Choosing operators to bound an ionization energy: one C–N σ bond and one lone pair of methylhydrazine with its C–N2 bond stretched to 1.85 Å

Methylhydrazine (CH₆N₂, SMILES CNN, with its heavy atoms numbered from the left), with its C–N2 bond stretched from 1.45 to 1.85 Å. We keep 4 electrons in 3 localized RHF/cc-pVDZ orbitals, and freeze the other 22. Filled in the mean field: 1 = sp(N2), 2 = σ(C–N2). Empty: 3 = σ*(C–N2).

Let a_p and b_p remove an up and a down electron from orbital p, and E_pq = a_p†a_q + b_p†b_q. Then H = Σ h_pq E_pq + ½ Σ (pq|rs) (E_pq E_rs − δ_qr E_ps) is defined by these rounded integrals, with h_pq = h_qp and (pq|rs) = (qp|rs) = (rs|pq). Any others are set to zero. That can drop small repulsion integrals, apart from their mean field, which we add to h. With that and the rounding, this H is only a model of the active space. Energies are in millihartree.
h11 = −2174, h22 = −2075, h33 = −1539, h12 = −166, h13 = 55, h23 = 341
(11|11) = 754, (11|22) = 473, (11|33) = 465, (22|22) = 600, (22|33) = 559, (33|33) = 572
(12|12) = 31, (13|13) = 31, (23|23) = 170
(11|12) = 26, (11|13) = −5, (11|23) = −159, (22|12) = 28, (22|13) = −30, (22|23) = −51, (33|12) = 20, (33|13) = −24, (33|23) = −20
(12|13) = −28, (12|23) = −10

Let E₁ be the lowest energy of this finite-basis H for 4 electrons with total spin 0 (sector 1), and E₂ that for 3 electrons with total spin 1/2 (sector 2), in the same orbitals. To bound E₂ − E₁ we need both energies from both sides. ⟨H⟩ is linear in the moments γ_pq = ⟨E_pq⟩ and Γ(pq|rs) = ⟨E_pq E_rs⟩ − δ_qr γ_ps, the spin-free one- and two-electron reduced density matrices (RDMs). As H is real, we can take the state to be real, with γ_pq = γ_qp and Γ(pq|rs) = Γ(rs|pq) = Γ(qp|sr). Minimizing ⟨H⟩ over all values of the moments that meet a chosen set of necessary conditions is a semidefinite program, and gives a lower bound (the variational 2-RDM method, or bootstrap).

Our operators are the excitations E_pq, the triplet excitations M_pq = √6 b_p†a_q, the singlet pairs S_pq = b_q a_p + b_p a_q, the triplet pairs T_pq = √6 a_q a_p, the hole pairs S† and T†, and c_p = √2 a_p and c†. The square roots only clear fractions. Averaging a state over all directions of its spin leaves γ and Γ unchanged, so we always do so, for trial states too. Then γ and Γ determine the averages of our operators' products. Normal ordering gives
⟨S_pq†S_rs⟩ = Γ(pr|qs) + Γ(ps|qr)
⟨T_pq†T_rs⟩ = Γ(pr|qs) − Γ(ps|qr)
For holes, add 2δ_pq w_rs + 2δ_rs w_pq − δ_ps w_rq − δ_rq w_ps to each Γ(pq|rs), where w = δ − γ.

The N-representability conditions that we impose are:
- Sum rules, two for the number of electrons and one for the total spin: in sector 1, Σ γ_pp = 4, Σ_r Γ(pq|rr) = 3γ_pq and Σ_r Γ(pr|rq) = 0, and in sector 2, Σ γ_pp = 3, Σ_r Γ(pq|rr) = 2γ_pq and Σ Γ(pq|qp) = 0.
- Box bounds: 0 ≤ γ_pp ≤ 2, 0 ≤ Γ(pp|qq) ≤ 4, and any other γ is within ±1 and Γ within ±2.
- ⟨A†A⟩ ≥ 0 for each single operator A above.
- The square O†O has ⟨O†O⟩ ≥ 0 for every real combination O of the operators in a chosen basis, so that their moment matrix ⟨A†B⟩ is positive semidefinite. It has a block for each type of operator, and the constant 1 counts as type E. Complete blocks give the P (S, T), Q (S†, T†) and G (E, M) conditions. With only two holes, as in sector 1, Q alone would already be exact.

This H is small enough to diagonalize, so we do that first. To make a trial state for each sector, we take the main kets of its exact lowest state, and optimize and round their amplitudes. Each trial state, which we don't normalize, gives an upper bound. In its kets, pq creates the singlet pair a_p†b_q† + a_q†b_p†, pp creates a_p†b_p†, and a lone p creates a_p†.
ψ₁ = 200|11 22⟩ − 33|11 33⟩ − 5|22 33⟩ − 4|12 33⟩ + 2|11 23⟩
Its energy is U₁ ≈ −5343.158, and its correlation energy, counted from its first ket, is 29. The orbitals hold 2.00, 1.95 and 0.06 electrons, each rounded separately.

ψ₂ = 200|22 1⟩ − 122|11 2⟩ − 30|23 1⟩ − 19|33 1⟩ + 13|11 3⟩ + 11|22 3⟩ + 10|12 3⟩ + 3|33 2⟩
Its energy is U₂ ≈ −4945.128, and its correlation energy, counted from the determinant of its most occupied natural orbitals, is 14.0. The orbitals hold 1.26, 1.68 and 0.06 electrons. We also solve each sector with complete blocks beforehand, and use those bounds and the exact energies to decide when to stop.

Each sector's gap is its U minus its lower bound, a gain is a rise of that bound, and the window on E₂ − E₁ is the sum of the two gaps. We use one basis for both sectors. We start with these operators in the basis:
Complete blocks: E, M
The bounds are then −5344.207 and −4949.49.

At each step we look for single operators or groups of up to three that would rule out either sector's minimizer, and shortlist them by cheap estimates that use the trial states. We try each candidate by solving both sectors again, and keep the one that narrows the window most per operator. Those that we show or work through are picked afterwards: the winner, the best for each sector alone, and a sample that favours the better ones. We give each with the lowest eigenvalue that its block would have at each sector's minimizer. It can gain only where that is negative. Choices are made before rounding, and ties or very near ties are broken arbitrarily. Gains, losses and computed bounds follow from the rounded gaps, so a very small gain or loss shows as zero. Moments, matrix entries, weights and other diagnostics are each rounded from unrounded values, so they can disagree in the last digits, or show as zero when small. Numbers are computed in floating point unless they are called proved. Proved bounds are rounded outwards, and their differences come from the printed numbers. By the minimizer we mean the optimal moments, taken near their analytic centre if they aren't unique.

Step 1. The gaps are 1.049 and 4.36. We try 14 candidates, and show 8.
The minimizer in sector 1 has Γ(11|11) = 1.989 (1.997 in ψ₁) and Γ(12|13) = 0.004 (0.000 in ψ₁; coefficient −56 in ⟨H⟩, counting every term with this moment). For A = S11†, B = S23† and C = S33†,
⟨A†A⟩ = 4 − 4γ11 + 2Γ(11|11) = 0.000
⟨A†B⟩ = 2Γ(12|13) = 0.009, ⟨B†B⟩ = 2 − γ22 − γ33 + Γ(22|33) + Γ(23|32) = 0.000
⟨A†C⟩ = 2Γ(13|13) = −0.18, ⟨B†C⟩ = −2γ23 + 2Γ(23|33) = −0.04, ⟨C†C⟩ = 4 − 4γ33 + 2Γ(33|33) = 3.87
So O = A − 0.6B + 0.04C has ⟨O†O⟩ = −0.017, against 0.0017 in ψ₁.
add | eigenvalue in sector 1 | in sector 2 | gain in sector 1 | in sector 2
S11, S12, S33 | 0.11 | −0.067 | 0.000 | 0.57
S11, S33 | 0.12 | −0.025 | 0.000 | 0.33
S22, S33 | 0.013 | −0.0089 | 0.000 | 0.27
S11†, S22† | −0.00038 | −0.014 | 0.021 | 0.13
S11†, S22†, S33† | −0.046 | −0.053 | 0.997 | 1.02
S11†, S23† | −0.0084 | −0.0039 | 0.213 | 0.16
S11†, S23†, S33† | −0.012 | −0.033 | 0.688 | 1.70
S23†, S33† | −0.000032 | 0.27 | 0.007 | 0.00
We keep S11†, S23† and S33†.

The dual solution is a certificate: it writes ⟨H⟩ as the bound plus nonnegative terms, such as weighted squares. A term's slack is its value in ψ, so the slacks add up to the gap and show where the bound, or ψ, falls short. In a tight certificate, an operator's square can therefore have a large weight only if the operator nearly annihilates ψ. A certificate's split into squares isn't unique, so squares that we quote in different places can come from different splits.

Step 2. The gaps are 0.361 and 2.659. We try 7 candidates.
Sector 1. Slack in each block or other part of the certificate, leaving out any that rounds to zero: E 0.176, M 0.161, S† 0.024.
Sector 2. Terms with most slack, taking at most one from each block: the square of M23 + 0.31 M22 − 0.29 M33 − 0.2 M32 + … with weight 93 has 0.8; the square of E23 − 0.74 E11 + 0.48 E12 + 0.5 + … with weight 104 has 0.7; the square of S11† − 0.12 S23† + 0.07 S33† with weight 85 has 0.7.
The minimizer in sector 1 has γ12 = 0.0058 (0.0074 in ψ₁; coefficient −332 in ⟨H⟩) and Γ(11|12) = 0.0070 (0.0064 in ψ₁; coefficient 52 in ⟨H⟩). For A = S11†, B = S12† and C = S33†,
⟨A†A⟩ = 4 − 4γ11 + 2Γ(11|11) = 0.0034
⟨A†B⟩ = −2γ12 + 2Γ(11|12) = 0.0024, ⟨B†B⟩ = 2 − γ11 − γ22 + Γ(11|22) + Γ(12|21) = 0.002
⟨A†C⟩ = 2Γ(13|13) = −0.12, ⟨B†C⟩ = 2Γ(13|23) = 0.06, ⟨C†C⟩ = 4 − 4γ33 + 2Γ(33|33) = 3.88
So O = A − 0.9B + 0.04C has ⟨O†O⟩ = −0.0070, against 0.00003 in ψ₁.
add | eigenvalue 1 | eigenvalue 2 | gain 1 | gain 2
S11, S22, S33 | 0.0025 | −0.038 | 0.000 | 0.968
S12† | −0.0037 | −0.010 | 0.248 | 0.133
S12†, S13† | −0.0037 | −0.015 | 0.257 | 0.372
S12†, S13†, S22† | −0.038 | −0.017 | 0.309 | 0.505
S13† | −0.000080 | −0.00050 | 0.001 | 0.009
S22† | −0.038 | −0.00014 | 0.309 | 0.002
T13, T23 | 0.0061 | −0.0065 | 0.000 | 0.189
We keep S12†, which puts a singlet pair into sp(N2) and σ(C–N2). Since S12† puts an electron into the nearly full sp(N2), it nearly annihilates ψ₁, and its square averages to only 0.0016 there. The new certificate in sector 1 has S12† in the square of S11† − 0.25 S12† − 0.09 S23† + 0.03 S33†, with weight 250.

Step 3. The gaps are 0.113 and 2.526. We try 6 candidates, and show 5.
Sector 1. Slack by part: E 0.012, M 0.091, S† 0.010.
The minimizer in sector 2 has Γ(13|13) = −0.084 (−0.01 in ψ₂; coefficient 31 in ⟨H⟩), Γ(23|23) = −0.158 (−0.131 in ψ₂; coefficient 170 in ⟨H⟩), Γ(11|11) = 0.54, Γ(12|12) = 0.00, Γ(22|22) = 1.37 and Γ(33|33) = 0.014. For O = S33 + 0.1 S11 + 0.1 S22,
⟨O†O⟩ = 2Γ(33|33) + 0.02Γ(11|11) + 0.02Γ(22|22) + 0.4Γ(13|13) + 0.4Γ(23|23) + 0.04Γ(12|12) = 0.028 + 0.011 + 0.027 − 0.034 − 0.063 + 0.000 = −0.031, against 0.0063 in ψ₂.
add | eigenvalue 1 | eigenvalue 2 | gain 1 | gain 2
S11, S22, S33 | 0.0033 | −0.033 | 0.000 | 1.224
S22, S33 | 0.0063 | −0.0079 | 0.000 | 0.415
S13† | −0.00010 | −0.0061 | 0.009 | 0.239
S22† | −0.017 | −0.0083 | 0.061 | 0.272
T12, T23 | 0.0078 | −0.0051 | 0.000 | 0.135
We keep S11, S22 and S33. To see why S33 and S22 go together, note that S33|33 1⟩ = S22|22 1⟩. These kets have amplitudes −19 and 200 in ψ₂, so they cancel in S33 + 0.095 S22. Its square averages to 0.00069 in ψ₂, against 0.025 for S33 alone. The new certificate in sector 2 has S22 in the square of S33 + 0.1 S22 + 0.05 S11, with weight 88, and its cross terms with S22 supply 36 of the coefficient 170 of Γ(23|23) in ⟨H⟩.

Step 4. The gaps are 0.113 and 1.302. We try 8 candidates.
The minimizer in sector 2 has Γ(22|33) = 0.044 (0.049 in ψ₂) and Γ(23|32) = 0.0404 (0.0373 in ψ₂; coefficient 170 in ⟨H⟩). For A = T23, B = T13 and C = T12,
⟨A†A⟩ = Γ(22|33) − Γ(23|32) = 0.0033
⟨A†B⟩ = Γ(12|33) − Γ(13|32) = 0.026, ⟨B†B⟩ = Γ(11|33) − Γ(13|31) = 0.11
⟨A†C⟩ = Γ(12|23) − Γ(13|22) = −0.138, ⟨B†C⟩ = Γ(11|23) − Γ(12|31) = −0.46, ⟨C†C⟩ = Γ(11|22) − Γ(12|21) = 2.89
So O = A − 0.1B + 0.03C has ⟨O†O⟩ = −0.0037, against 0.0022 in ψ₂.
add | eigenvalue 1 | eigenvalue 2 | gain 1 | gain 2
S12 | 0.0010 | −0.058 | 0.000 | 0.516
S13 | 0.0033 | −0.0013 | 0.000 | 0.024
S23 | 0.0024 | −0.0024 | 0.000 | 0.055
S13† | −0.00010 | −0.0085 | 0.009 | 0.156
S22† | −0.017 | −0.0050 | 0.061 | 0.020
T12, T13, T23 | 0.0054 | −0.0036 | 0.000 | 0.026
T12, T23 | 0.0078 | −0.0033 | 0.000 | 0.022
T13, T23 | 0.0055 | −0.0025 | 0.000 | 0.011
We keep S12, which takes a singlet pair from sp(N2) and σ(C–N2).

Step 5. The gaps are 0.113 and 0.786. We try 6 candidates.
Sector 2. Slack by part: E 0.38, M 0.33, S 0.02, S† 0.06.
Sector 2. Terms with most slack: the square of E23 − 0.83 E11 + 0.5 E12 + 0.78 + … with weight 133 has 0.34; the square of M33 − 0.61 M23 − 0.29 M22 + 0.28 M32 + … with weight 41 has 0.29.
The minimizer in sector 2 has Γ(23|23) = −0.1372 (−0.131 in ψ₂; coefficient 170 in ⟨H⟩), Γ(23|33) = 0.0216 (0.0223 in ψ₂; coefficient −40 in ⟨H⟩), Γ(22|33) = 0.0467 (0.0492 in ψ₂), Γ(22|22) = 1.377, Γ(22|23) = −0.2426, Γ(23|32) = 0.040 and Γ(33|33) = 0.0139. For O = S33 + 0.9 S23 + 0.26 S22,
⟨O†O⟩ = 2Γ(33|33) + 0.81[Γ(22|33) + Γ(23|32)] + 0.1352Γ(22|22) + 3.6Γ(23|33) + 1.04Γ(23|23) + 0.936Γ(22|23) = 0.0278 + 0.0702 + 0.1862 + 0.0778 − 0.1427 − 0.2271 = −0.0078, against 0.00057 in ψ₂.
add | eigenvalue 1 | eigenvalue 2 | gain 1 | gain 2
S13 | 0.0010 | −0.0059 | 0.000 | 0.211
S23 | 0.0010 | −0.0050 | 0.000 | 0.371
S13† | −0.00010 | −0.0046 | 0.009 | 0.041
S22† | −0.017 | −0.00036 | 0.061 | 0.001
T12, T13, T23 | 0.0054 | −0.0056 | 0.000 | 0.111
T12, T23 | 0.0078 | −0.0045 | 0.000 | 0.057
We keep S23, which takes a singlet pair from σ(C–N2) and σ*(C–N2). Note that S23|23 1⟩ = S22|22 1⟩ and S23|12 3⟩ = −0.5 S22|22 1⟩. In ψ₂, |23 1⟩, |12 3⟩ and |22 1⟩ have amplitudes −30, 10 and 200, so they cancel in S23 + 0.17 S22. Its square averages to 0.0022 in ψ₂, against 0.087 for S23 alone. The new certificate in sector 2 has S23 in the square of S23 + 0.79 S33 + 0.28 S22 − 0.08 S12 + …, with weight 77, and its cross terms with S23 supply −12 of the coefficient −20 of Γ(12|23) in ⟨H⟩.

With 9 operators added, the gaps are 0.113 and 0.415. We stop here, because little is left to gain in this way. Complete blocks would leave 0.052 and 0.142. This is what each of the earlier choices is now worth:
operators | loss in sector 1 if removed | in sector 2
S11†, S23†, S33† | 0.936 | 1.701
S12† | 0.248 | 0.163
S11, S22, S33 | 0.000 | 2.111
S12 | 0.000 | 0.832

The sum-of-squares certificate for the conditions that we chose, rounded to rational numbers and verified in exact arithmetic, proves E₁ ≥ −5343.272. These are some of its main squares:
weight | operator | slack
250 | S11† − 0.25 S12† − 0.06 S23† + 0.03 S33† | 0.010
154 | E23 + 0.17 E32 + 0.14 E13 − 0.12 + … | 0.012
121 | M23 + 0.42 M11 − 0.16 M32 + 0.11 M13 + … | 0.028
92 | M11 − 0.52 M12 − 0.14 M13 + 0.11 M21 + … | 0.063
Note that S11†|22 33⟩ = S33†|11 22⟩. These kets have amplitudes −5 and 200 in ψ₁, so they cancel in S11† + 0.025 S33†. Its square averages to 0 in ψ₁, against 0.0024 for S11† alone.

The sum-of-squares certificate for the conditions that we chose, rounded to rational numbers and verified in exact arithmetic, proves E₂ ≥ −4945.543. These are some of its main squares:
weight | operator | slack
204 | E23 − 0.34 E11 + 0.34 E22 + 0.32 E12 + … | 0.085
77 | S23 + 0.79 S33 + 0.28 S22 − 0.08 S12 + … | 0.006
73 | M23 + 0.59 M22 + 0.36 M12 + 0.33 M33 + … | 0.082
32 | E11 + 0.97 E13 − 0.62 E12 − 1 + … | 0.119
Note that E23|23 1⟩ = E22|22 1⟩ and E23|12 3⟩ = −0.5 E22|22 1⟩. In ψ₂, |23 1⟩, |12 3⟩ and |22 1⟩ have amplitudes −30, 10 and 200, so they cancel in E23 + 0.17 E22. Its square averages to 0.023 in ψ₂, against 0.10 for E23 alone.

With the trial states, we have proved −5343.272 ≤ E₁ ≤ −5343.158 and −4945.543 ≤ E₂ ≤ −4945.127, and so 397.615 ≤ E₂ − E₁ ≤ 398.145. In particular, sector 1 is the lower. This holds for this rounded H, and is not a bound for the real molecule. Our earlier diagonalization gave E₂ − E₁ ≈ 398.070.